Which operators carry a lower bound: 6 electrons in 5 orbitals of triplet methylnitrene

Triplet methylnitrene (CH₃N, SMILES C[N]). Its heavy atoms lie along y. Bond lengths in Å: C–H5 1.10. We keep 6 electrons in 5 delocalized ROHF/6-31G* orbitals of the triplet, named by their main parts, and freeze the other 10. Filled in the mean field: 1 = sp(N) − σ(C–H5), 2 = sp(N) + σ(C–H5). Half filled: 3 = px(N), 4 = pz(N). Empty: 5 = σ*(C–H5).

Let a_p and b_p remove an up and a down electron from orbital p, and E_pq = a_p†a_q + b_p†b_q. Then H = Σ h_pq E_pq + ½ Σ (pq|rs) (E_pq E_rs − δ_qr E_ps) is defined by these rounded integrals, with h_pq = h_qp and (pq|rs) = (qp|rs) = (rs|pq). Any others are set to zero. That can drop small repulsion integrals. With that and the rounding, this H is only a model of the active space. Energies are in millihartree.
h11 = −2943, h22 = −2642, h33 = −2787, h44 = −2773, h55 = −1588, h12 = −283, h13 = 66, h15 = 63, h23 = −150, h25 = −121, h35 = 106
(11|11) = 547, (11|22) = 447, (11|33) = 534, (11|44) = 529, (11|55) = 370, (22|22) = 502, (22|33) = 402, (22|44) = 388, (22|55) = 511, (33|33) = 653, (33|44) = 589, (33|55) = 313, (44|44) = 653, (44|55) = 296, (55|55) = 623
(12|12) = 190, (13|13) = 80, (14|14) = 72, (15|15) = 47, (23|23) = 45, (24|24) = 29, (25|25) = 108, (34|34) = 32, (35|35) = 19
(11|12) = 101, (11|13) = −19, (11|15) = −6, (11|23) = 17, (11|25) = 24, (11|35) = −35, (22|12) = −65, (22|13) = 31, (22|15) = −9, (22|23) = −13, (22|25) = 6, (22|35) = 6, (33|12) = 138, (33|13) = −33, (33|15) = −9, (33|23) = 52, (33|25) = 27, (33|35) = −56, (44|12) = 146, (44|13) = −29, (44|15) = −14, (44|23) = 47, (44|25) = 36, (44|35) = −50, (55|12) = −165, (55|13) = 37, (55|15) = −6, (55|23) = −43, (55|25) = −3, (55|35) = 35
(12|13) = −31, (12|15) = 4, (12|23) = 47, (12|25) = 10, (12|35) = −44, (13|15) = −6, (13|23) = 32, (13|25) = −21, (13|35) = 10, (14|24) = 44, (14|34) = −2, (15|23) = −14, (15|25) = −66, (15|35) = 14, (23|25) = 8, (23|35) = −15, (24|34) = 5, (25|35) = −26, (34|45) = −4

E₀ is the lowest energy of this finite-basis H for 6 electrons with total spin 1. ⟨H⟩ is linear in the moments γ_pq = ⟨E_pq⟩ and Γ(pq|rs) = ⟨E_pq E_rs⟩ − δ_qr γ_ps, the spin-free one- and two-electron reduced density matrices (RDMs). As H is real, we can take the state to be real, with γ_pq = γ_qp and Γ(pq|rs) = Γ(rs|pq) = Γ(qp|sr). Minimizing ⟨H⟩ over all values of the moments that meet a chosen set of necessary conditions is a semidefinite program, and gives a lower bound (the variational 2-RDM method, or bootstrap).

Our operators are the excitations E_pq, the triplet excitations M_pq = √6 b_p†a_q, the singlet pairs S_pq = b_q a_p + b_p a_q, the triplet pairs T_pq = √6 a_q a_p, the hole pairs S† and T†, and c_p = √2 a_p and c†. The square roots only clear fractions. Averaging a state over all directions of its spin leaves γ and Γ unchanged, so we always do so, for trial states too. Then γ and Γ determine the averages of our operators' products. Normal ordering gives
⟨E_pq†E_rs⟩ = δ_pr γ_qs + Γ(qp|rs)
⟨M_pq†M_rs⟩ = 3δ_pr γ_qs − Γ(qp|rs) − 2Γ(qs|rp)

The N-representability conditions that we impose are:
- Sum rules, two for the number of electrons and one for the total spin: R = Σ γ_pp − 6, R_pq = Σ_r Γ(pq|rr) − 5γ_pq and V = Σ Γ(pq|qp) + 10 are zero.
- Box bounds: 0 ≤ γ_pp ≤ 2, 0 ≤ Γ(pp|qq) ≤ 4, and any other γ is within ±1 and Γ within ±2.
- ⟨A†A⟩ ≥ 0 for each single operator A above.
- The square O†O has ⟨O†O⟩ ≥ 0 for every real combination O of the operators in a chosen basis, so that their moment matrix ⟨A†B⟩ is positive semidefinite. It has a block for each type of operator, and the constant 1 counts as type E. Complete blocks give the P (S, T), Q (S†, T†) and G (E, M) conditions.

This H is small enough to diagonalize, so we do that first. To make a trial state, we take the main kets of the exact lowest state, and optimize and round their amplitudes. This trial state, which we don't normalize, gives an upper bound. In its kets, pq creates the singlet pair a_p†b_q† + a_q†b_p†, pp creates a_p†b_p†, and a lone p creates a_p†.
ψ = 200|11 22 3 4⟩ − 13|11 55 3 4⟩ − 8|12 55 3 4⟩ − 5|22 55 3 4⟩ − 4|11 23 4 5⟩ − 4|11 55 2 4⟩ − 3|12 33 4 5⟩ + 2|11 25 3 4⟩ − 2|11 33 4 5⟩ + 2|22 35 1 4⟩ + 2|22 55 1 4⟩
Its energy is U ≈ −10251.014, and its correlation energy, counted from its first ket, is 15.0. The orbitals hold 1.99, 1.99, 1.00, 1.00 and 0.02 electrons. By the gap we mean U minus the lower bound, and by a gain or loss a rise or fall of the lower bound. We also use E₀ to judge our progress and decide when to stop.

We start with all 111 operators in the basis. The bound is then −10251.927, and the gap is 0.913. Adding the T1 and T2 conditions as well, ⟨O†O + OO†⟩ ≥ 0 for every cubic O, would leave 0.184. The question is which of our operators the bound needs, if we let the gap grow to a limit of about 3.8. Choices are made before rounding, and ties or very near ties are broken arbitrarily. Gains, losses and computed bounds follow from the rounded gaps, so a very small gain or loss shows as zero. Moments, matrix entries, weights and other diagnostics are each rounded from unrounded values, so they can disagree in the last digits, or show as zero when small. Numbers are computed in floating point unless they are called proved. Proved bounds are rounded outwards, and the windows between them come from the printed numbers, as do percentages. By the minimizer we mean the optimal moments, taken near their analytic centre if they aren't unique.

Leaving aside the smallest blocks:
block | operators | gap without it | gap with no other block
E | 26 | 4.16 | 51.1
M | 25 | 3.50 | 1096
S | 15 | 1.566 | 3225
S† | 15 | 27.11 | 2086
T | 10 | 0.913 | 8837
T† | 10 | 0.926 | 8303

The dual solution is a certificate: it writes ⟨H⟩ as the bound plus nonnegative terms, such as weighted squares. A term's slack is its value in ψ, so the slacks add up to the gap and show where the bound, or ψ, falls short. In a tight certificate, an operator's square can therefore have a large weight only if the operator nearly annihilates ψ. A certificate's split into squares isn't unique, so squares that we quote in different places can come from different splits.

These are some of the certificate's main squares:
weight | operator | slack
366 | E55 + 0.75 E22 − 0.41 E21 − 2.2 + … | 0.07
179 | S12† + 0.45 S11† + 0.31 S22† + 0.14 S25† + … | 0.09
160 | M25 − 0.7 M15 − 0.2 M55 − 0.09 M52 + … | 0.17
156 | S25 − 0.66 S15 − 0.25 S55 − 0.24 S35 + … | 0.06
99 | E25 + 0.32 E15 + 0.27 E12 − 0.18 E11 + … | 0.07
45 | S25† − 0.71 S11† − 0.43 S22† + 0.41 S23† + … | 0.03
32 | M12 + 0.8 M55 + 0.47 M11 + 0.47 M22 + … | 0.11
16 | M22 + 0.67 M11 + 0.55 M15 − 0.19 M21 + … | 0.06
The operator S12† + 0.6 S22† puts an electron into the combination of orbitals φ1 + 0.6φ2 (where φ_p is orbital p), which already holds 2.00 electrons. So its square averages to only 0.00032 in ψ, against 0.0072 for S12† alone.
To see why M25 and M52 go together, note that M25|11 55 3 4⟩ = −M52|11 22 3 4⟩. These kets have amplitudes −13 and 200 in ψ, so they cancel in M25 − 0.065 M52. Its square averages to 0.013 in ψ, against 0.038 for M25 alone.
Since S25 takes an electron from the nearly empty σ*(C–H5), it nearly annihilates ψ, and its square averages to only 0.0054 there.

Losses from leaving out sum rules instead: the R_pp → 0.006; the other R_pq → 0.000; the spin rules → 0.094; all but R → 0.149.

We first remove the whole of blocks T, T†, c and c†, which leaves a gap of 0.926. We then try removing each operator in turn, and drop E14, E41, E42, E44, M14, M24, M34, M41, M42, M43, M45, M54, S13, S14, S24, S34, S44, S45 and S45†, which add little. That leaves a gap of 0.941. From here we remove one operator at a time. Removing an operator is like adding an infinite ε to its diagonal entry in the moment matrix. As ε grows, the bound falls at the rate Z, the operator's diagonal entry in the certificate's Gram matrix. But Z shrinks as other operators take over, at first over the range r = −Z/(dZ/dε). So Zr is a rough guide to the loss. It is usually too low, and far too low if the others can't take over fully. One extra solve gives Z and r for every operator, from the interior-point solver's Hessian on the central path at a barrier weight of gap/200. The first time, we try every removal by solving again. After that we try the four with the least Zr, five at random, and those that lost least when last tried. We take the one that loses least, and the tables show it with a random sample of the others that we tried.

Next we remove these, with the gap after each: M13 → 0.948; E24 → 0.953; E54 → 0.956; M44 → 0.964; S23 → 0.974.

With 57 operators left, the gap is 0.974. We try 9 removals, and show 7.
operator | Z | r | Zr | loss
E15 | 17 | 0.00075 | 0.013 | 0.048
E32 | 0.039 | 1.0 | 0.039 | 0.065
E33 | 15 | 0.00083 | 0.012 | 0.079
M15 | 89 | 0.010 | 0.89 | 1.420
M21 | 11 | 0.0063 | 0.069 | 0.069
M23 | 0.78 | 0.020 | 0.016 | 0.032
S11 | 0.0080 | 1.7 | 0.014 | 0.015
We remove S11, which takes a singlet pair from sp(N) − σ(C–H5).

Next we remove these, with the gap after each: S12 → 1.011; S22 → 1.040; M23 → 1.077.

With 53 operators left, the gap is 1.077. We try 11 removals, and show 8.
operator | Z | r | Zr | loss
E12 | 84 | 0.0068 | 0.57 | 1.775
E15 | 24 | 0.00079 | 0.019 | 0.087
E21 | 67 | 0.013 | 0.87 | 1.778
E33 | 9.2 | 0.0010 | 0.009 | 0.208
E34 | 4.8 | 0.0017 | 0.008 | 0.039
M31 | 0.014 | 2.2 | 0.031 | 0.067
S25 | 143 | 0.0030 | 0.43 | 0.172
S25† | 30 | 0.00065 | 0.020 | 0.075
We remove E34, which moves an electron from pz(N) to px(N).
The new minimizer has Γ(34|54) = 0.023 (0.000 in ψ; coefficient −8 in ⟨H⟩, counting every term with this moment), γ44 = 0.999, γ55 = 0.019, Γ(34|43) = −0.999 and Γ(45|54) = −0.016. For O = E34 − E45,
⟨O†O⟩ = [γ44 + Γ(34|43)] + [γ55 + Γ(45|54)] − 2Γ(34|54) = 0.000 + 0.003 − 0.046 = −0.043, against 0.010 in ψ.

With 52 operators left, the gap is 1.116. We try 12 removals, and show 7.
operator | Z | r | Zr | loss
E33 | 5.7 | 0.0014 | 0.008 | 0.191
E53 | 0.11 | 0.63 | 0.069 | 0.176
M21 | 10 | 0.0052 | 0.052 | 0.044
M33 | 0.28 | 14 | 3.9 | 2.46
M35 | 2.2 | 0.034 | 0.075 | 0.133
S25 | 139 | 0.0030 | 0.42 | 0.174
S25† | 33 | 0.00062 | 0.020 | 0.087
We remove M21, which moves an electron from sp(N) − σ(C–H5) to sp(N) + σ(C–H5) and flips its spin.
The new minimizer has Γ(12|12) = 0.0043 (0.0032 in ψ; coefficient 190 in ⟨H⟩). For A = M12, B = M21 and C = M11,
⟨A†A⟩ = 3γ22 − 2Γ(11|22) − Γ(12|21) = 0.0060
⟨A†B⟩ = −3Γ(12|12) = −0.0130, ⟨B†B⟩ = 3γ11 − 2Γ(11|22) − Γ(12|21) = 0.0267
⟨A†C⟩ = 3γ12 − 3Γ(11|12) = 0.0066, ⟨B†C⟩ = −3Γ(11|12) = −0.0170, ⟨C†C⟩ = 3γ11 − 3Γ(11|11) = 0.0111
So O = A + 0.9B + 0.8C has ⟨O†O⟩ = −0.0026, against 0.0018 in ψ.

With 51 operators left, the gap is 1.160. We try 14 removals, and show 9.
operator | Z | r | Zr | loss
E15 | 23 | 0.00092 | 0.021 | 0.102
E33 | 7.4 | 0.0013 | 0.010 | 0.190
E51 | 0.21 | 0.40 | 0.084 | 0.189
M11 | 16 | 0.0084 | 0.13 | 0.158
M55 | 23 | 0.0067 | 0.15 | 0.077
S33 | 5.7 | 0.025 | 0.14 | 0.629
S15† | 61 | 0.00093 | 0.057 | 0.163
S25† | 51 | 0.0011 | 0.056 | 0.185
S34† | 18 | 0.0017 | 0.031 | 28.01
We remove M55, which flips the spin in σ*(C–H5).
The new minimizer has Γ(55|55) = 0.0187 (0.0169 in ψ) and Γ(25|55) = 0.0005 (−0.0004 in ψ; coefficient −6 in ⟨H⟩). For A = M55, B = M15 and C = M25,
⟨A†A⟩ = 3γ55 − 3Γ(55|55) = 0
⟨A†B⟩ = −3Γ(15|55) = −0.0023, ⟨B†B⟩ = 3γ55 − 2Γ(11|55) − Γ(15|51) = 0.018
⟨A†C⟩ = −3Γ(25|55) = −0.0016, ⟨B†C⟩ = −2Γ(12|55) − Γ(15|52) = −0.0238, ⟨C†C⟩ = 3γ55 − 2Γ(22|55) − Γ(25|52) = 0.039
So O = A + 0.6B + 0.4C has ⟨O†O⟩ = −0.0027, against 0.0043 in ψ.

With 50 operators left, the gap is 1.237. We try 10 removals, and show 8.
operator | Z | r | Zr | loss
E12 | 108 | 0.0075 | 0.81 | 2.08
E25 | 99 | 0.0034 | 0.34 | 0.782
E32 | 0.034 | 0.94 | 0.032 | 0.057
E33 | 7.5 | 0.0014 | 0.011 | 0.197
M11 | 17 | 0.0090 | 0.15 | 0.157
M12 | 7.5 | 0.0023 | 0.017 | 0.041
M31 | 0.024 | 2.1 | 0.050 | 0.126
S34† | 18 | 0.0017 | 0.031 | 28.01
We remove M12, which moves an electron from sp(N) + σ(C–H5) to sp(N) − σ(C–H5) and flips its spin.
The new minimizer has Γ(12|22) = 0.0031 (0.0025 in ψ; coefficient −130 in ⟨H⟩). For A = M12 and B = M22,
⟨A†A⟩ = 3γ22 − 2Γ(11|22) − Γ(12|21) = 0.0061
⟨A†B⟩ = −3Γ(12|22) = −0.0093, ⟨B†B⟩ = 3γ22 − 3Γ(22|22) = 0.0105
So O = A + 0.8B has ⟨O†O⟩ = −0.0021, against 0.0016 in ψ.

Next we remove E32, which leaves a gap of 1.331.

With 48 operators left, the gap is 1.331. We try 11 removals, and show 7.
operator | Z | r | Zr | loss
E15 | 17 | 0.0015 | 0.026 | 0.114
E33 | 6.8 | 0.0014 | 0.010 | 0.140
M35 | 2.7 | 0.036 | 0.10 | 0.166
S25 | 169 | 0.0053 | 0.90 | 0.491
S24† | 32 | 0.017 | 0.54 | 196.2
S25† | 32 | 0.0010 | 0.032 | 0.201
S34† | 18 | 0.0019 | 0.034 | 28.00
We remove E15, which moves an electron from σ*(C–H5) to sp(N) − σ(C–H5).
The new minimizer has Γ(15|33) = −0.034 (−0.010 in ψ; coefficient −18 in ⟨H⟩). For A = E15, B = E33 and C = E11,
⟨A†A⟩ = γ55 + Γ(15|51) = 0.006
⟨A†B⟩ = Γ(15|33) = −0.034, ⟨B†B⟩ = γ33 + Γ(33|33) = 1.006
⟨A†C⟩ = γ15 + Γ(11|15) = −0.020, ⟨B†C⟩ = Γ(11|33) = 1.994, ⟨C†C⟩ = γ11 + Γ(11|11) = 3.98
So O = A + 0.9B − 0.44C has ⟨O†O⟩ = −0.031, against 0.0075 in ψ.

With 47 operators left, the gap is 1.445. We try 10 removals, and show 7.
operator | Z | r | Zr | loss
E12 | 102 | 0.0077 | 0.79 | 2.90
E33 | 11 | 0.0016 | 0.018 | 0.075
E53 | 0.083 | 0.53 | 0.044 | 0.111
M33 | 0.32 | 23 | 7.4 | 3.93
S15 | 86 | 0.018 | 1.5 | 1.95
S35 | 8.8 | 0.031 | 0.27 | 0.661
S55† | 0.29 | 1.1 | 0.32 | 0.445
We remove E33, which counts the electrons in px(N).
The new minimizer has Γ(25|33) = 0.096 (0.00 in ψ; coefficient 54 in ⟨H⟩), γ11 = 1.99, γ33 = 1.00, γ55 = 0.019, Γ(11|11) = 1.99, Γ(11|25) = 0.028, Γ(11|33) = 1.99, Γ(25|52) = −0.006 and Γ(33|33) = 0.00. For O = E25 − 0.9 E33 + 0.5 E11,
⟨O†O⟩ = [γ55 + Γ(25|52)] + 0.81[γ33 + Γ(33|33)] + 0.25[γ11 + Γ(11|11)] − 1.8Γ(25|33) + Γ(11|25) − 0.9Γ(11|33) = 0.013 + 0.810 + 0.995 − 0.173 + 0.028 − 1.791 = −0.118, against 0.025 in ψ.

With 46 operators left, the gap is 1.520. We try 14 removals, and show 7.
operator | Z | r | Zr | loss
E23 | 23 | 0.035 | 0.81 | 18.42
E45 | 5.7 | 0.0083 | 0.047 | 16.11
E53 | 0.060 | 0.57 | 0.034 | 0.070
M11 | 18 | 0.013 | 0.23 | 0.187
M35 | 3.2 | 0.035 | 0.11 | 0.237
S12† | 106 | 0.010 | 1.1 | 188.9
S15† | 64 | 0.0024 | 0.15 | 0.322
We remove E53, which moves an electron from px(N) to σ*(C–H5). That makes M25 matter more: its loss rises from 6.63 to 13.25.

With 45 operators left, the gap is 1.590. We try 12 removals, and show 8.
operator | Z | r | Zr | loss
E22 | 188 | 0.012 | 2.3 | 21.40
E43 | 5.0 | 0.0074 | 0.037 | 16.14
E45 | 5.7 | 0.0088 | 0.050 | 16.14
E51 | 0.12 | 0.76 | 0.091 | 0.139
M11 | 18 | 0.013 | 0.23 | 0.186
M31 | 0.020 | 2.7 | 0.054 | 0.108
S11† | 53 | 0.019 | 1.0 | 158.4
S15† | 59 | 0.0020 | 0.12 | 0.325
We remove M31, which moves an electron from sp(N) − σ(C–H5) to px(N) and flips its spin.

With 44 operators left, the gap is 1.698. We try 14 removals, and show 6.
operator | Z | r | Zr | loss
E43 | 5.2 | 0.0076 | 0.040 | 16.18
E51 | 0.11 | 0.77 | 0.085 | 0.154
M15 | 91 | 0.021 | 1.9 | 4.79
M22 | 24 | 0.017 | 0.41 | 0.327
S55 | 2.2 | 0.082 | 0.18 | 1.046
S25† | 55 | 0.0019 | 0.10 | 57.4
We remove E51, which moves an electron from sp(N) − σ(C–H5) to σ*(C–H5).
The new minimizer has Γ(13|25) = 0.05 (0.01 in ψ; coefficient −42 in ⟨H⟩). For A = E25, B = E52, C = E31 and D = E51,
⟨A†A⟩ = γ55 + Γ(25|52) = 0.0129
⟨A†B⟩ = Γ(25|25) = −0.1321, ⟨B†B⟩ = γ22 + Γ(25|52) = 1.98
⟨A†C⟩ = Γ(13|25) = 0.053, ⟨B†C⟩ = Γ(13|52) = 0.00, ⟨C†C⟩ = γ11 + Γ(13|31) = 1.00
⟨A†D⟩ = Γ(15|25) = 0.075, ⟨B†D⟩ = γ12 + Γ(15|52) = 0.00, ⟨C†D⟩ = Γ(13|51) = 0.00, ⟨D†D⟩ = γ11 + Γ(15|51) = 1.98
So O = A + 0.07B − 0.05C − 0.04D has ⟨O†O⟩ = −0.0015, against 0.0018 in ψ.

With 43 operators left, the gap is 1.852. We try 13 removals, and show 8.
operator | Z | r | Zr | loss
E31 | 0.13 | 0.93 | 0.12 | 0.188
E43 | 4.7 | 0.0091 | 0.043 | 16.16
E45 | 6.0 | 0.010 | 0.060 | 16.16
E52 | 0.20 | 0.92 | 0.18 | 0.382
M35 | 2.1 | 0.045 | 0.095 | 0.275
S15† | 59 | 0.0026 | 0.15 | 0.421
S24† | 33 | 0.030 | 1.0 | 196.5
S34† | 17 | 0.0024 | 0.041 | 28.02
We remove E31, which moves an electron from sp(N) − σ(C–H5) to px(N).
The new minimizer has Γ(13|25) = 0.08 (0.01 in ψ; coefficient −42 in ⟨H⟩) and Γ(13|35) = −0.07 (−0.01 in ψ; coefficient 20 in ⟨H⟩). For A = E25, B = E35, C = E31 and D = E52,
⟨A†A⟩ = γ55 + Γ(25|52) = 0.0130
⟨A†B⟩ = Γ(25|53) = −0.0047, ⟨B†B⟩ = γ55 + Γ(35|53) = 0.0078
⟨A†C⟩ = Γ(13|25) = 0.078, ⟨B†C⟩ = γ15 + Γ(13|35) = −0.082, ⟨C†C⟩ = γ11 + Γ(13|31) = 1.00
⟨A†D⟩ = Γ(25|25) = −0.133, ⟨B†D⟩ = Γ(25|35) = 0.032, ⟨C†D⟩ = Γ(13|52) = 0.00, ⟨D†D⟩ = γ22 + Γ(25|52) = 1.98
So O = A − 0.7B − 0.1C + 0.08D has ⟨O†O⟩ = −0.0059, against 0.014 in ψ.

Next we remove these, with the gap after each: M35 → 2.318; M11 → 2.546; M22 → 2.559; E52 → 2.858.

Every removal that we try now would take the gap past our limit, so we stop. A check of all the removals shows that the cheapest, of S33, would raise it to 5.24. We end with these 38 operators, for which the bound is −10253.872 and the gap is 2.858:
Block E: 1, E11, E12, E13, E21, E22, E23, E25, E35, E43, E45, E55
Block M: M15, M25, M32, M33, M51, M52, M53
Block S: S15, S25, S33, S35, S55
Block S†: all but S45†

Losses don't add. Two operators that can stand in for each other lose more together than the sum, and two that need each other lose less. We try a random 40 of the 465 pairs that share an orbital or a block. These are the three that lose most relative to the sum, the two that lose least, and two more at random:
A | B | without A | without B | without both
E22 | E23 | 32.2 | 22.27 | 284.9
E22 | S22† | 32.2 | 149.9 | 1292
M32 | S25 | 28.6 | 3.49 | 31.8
M32 | S24† | 28.6 | 196.9 | 225.3
M51 | S25 | 10.88 | 3.49 | 12.90
M51 | S55† | 10.88 | 3.45 | 101.9
M53 | S33 | 7.78 | 2.38 | 9.20

The sum-of-squares certificate for the conditions that we chose, rounded to rational numbers and verified in exact arithmetic, proves E₀ ≥ −10253.872. These are some of its main squares:
weight | operator | slack
344 | E55 + 0.65 E22 − 0.41 E12 − 1.9 + … | 0.32
199 | M25 − 0.36 M15 − 0.08 M52 + 0.05 M51 + … | 0.33
174 | S25 − 0.68 S15 − 0.12 S35 − 0.03 S55 + … | 0.15
114 | M15 + 0.05 M32 + 0.04 M52 − 0.03 M51 + … | 0.58
82 | S12† + 0.45 S11† + 0.32 S23† + 0.27 S44† + … | 0.19
21 | S11† + 0.89 S22† − 0.7 S23† + 0.6 S33† + … | 0.18
Since M25 puts an electron into the nearly full sp(N) + σ(C–H5), it nearly annihilates ψ, and its square averages to only 0.038 there.

With the trial state, we have proved −10253.872 ≤ E₀ ≤ −10251.013, a window of 2.859, or 19% of ψ's correlation energy. Our earlier diagonalization gave E₀ ≈ −10251.194, so the lower bound is off by 2.678 and the upper by 0.181.